How much frustration a ferromagnet on a bond-depleted triangular lattice survives, J = (−1, J₂, −1, −1)

Spins 1/2 sit on an infinite triangular lattice with 2/9 of its bonds removed. Its 2D cell has three sites (A1, A2, B), and A1(1,0) is A1 shifted by (1,0) cells. Each cell's seven bonds form four symmetry classes:
class 1, J₁ = −1: A1–A1(1,0), A2–A2(1,0) (making chains)
class 2, J₂ > 0: B–B(1,0) (making chains)
class 3, J₃ = −1: A1–A2, A1–A2(−1,0) (making chains)
class 4, J₄ = −1: A1–B, A2–B(0,1) (making three-site paths)
H = Σ J Sᵢ·Sⱼ counts each bond once, with ħ = 1. Bound J₂*, the largest J₂ at which the fully polarized state is a ground state.

Bounds are rounded outwards (lower ones down, upper ones up). Gaps come from the printed bounds.

Let p₁, p₂, p₃, p₄ average the singlet projector Π = 1/4 − S·S by class. A cell's energy exceeds the polarized state's by 2p₁ − J₂p₂ + 2p₃ + 2p₄. Three spins obey aΠ₁₂ + bΠ₂₃ ≥ Π₁₃/(1/a + 1/b) for a, b > 0, like conductances in series. The path B–A2(0,−1)–A2(1,−1)–B(1,0) spans a class-2 bond. Sharing each ferromagnetic coupling among that path's symmetry copies gives 2 to its one class-1 bond and 1 to each of its two class-4 bonds. So J₂* ≥ 1/(1/2 + 2 × 1) = 2/5.

To test a magnon, tilt the spins by small angles proportional to u = 1, 1, 7 on A1, A2, B, changing sign with each step along the first axis. A bond's Π is then proportional to (Δu)², and by class Σ(Δu)² is 2 × 2² = 8, 196, 4 and 2 × 6² = 72. So J₂* ≤ (8 + 4 + 72)/196 = 3/7 < 0.429.

A search for compact bound states of two, three or four magnons found none that beats one magnon.

Spread the coefficients of 2p₁ − J₂p₂ + 2p₃ + 2p₄ over a cluster to make an operator W, perhaps with added terms whose weights cancel over equivalent places. If W ≥ 0, then summing its symmetry copies shows that no state lies below the polarized one, so J₂* ≥ J₂. Here is one of 36 clusters tried with tuned weights, the best trade-off of bound and simplicity in its size range:
I, A1 with four of its five neighbours and one further site: A1, A2(−1,0), A2, A1(1,0), B, B(1,0)
The table has the best J₂ at which a search by Newton's method certified each, to 0.001, with the number of free weights in brackets.
cluster | sites | equal weights | tuned weights | added pair terms | added four-site terms | gap relative to 0.429 | seconds
I | 6 | 0.369 | 0.416 (4) | 0.428 (5) | none free | 0.23% | 0.2

At J₂ = 0.41, number the sites of I from 1 to 6 and share out these weights evenly:
Π, class 1, total 2: 2.05 over 1–4; −0.05 over 2–3
Π, class 2, total −0.41: −0.41 over 5–6
Π, class 3, total 2: 0.12 over 1–2; 0.99 over 1–3; 0.89 over 3–4
Π, class 4, total 2: 1 over 1–5; 1 over 4–6
Interval Cholesky factorization proves W ≥ 0.0062 outside the polarized multiplet, where it vanishes, so J₂* ≥ 0.41. The table's 0.416 comes from a separate certificate at that J₂, with the weights tuned to seven decimals.

The best lower bound is the table's entry for I with added pair terms, whose certificate isn't printed. So 0.428 ≤ J₂* ≤ 0.429. The two sides are only 0.001 apart.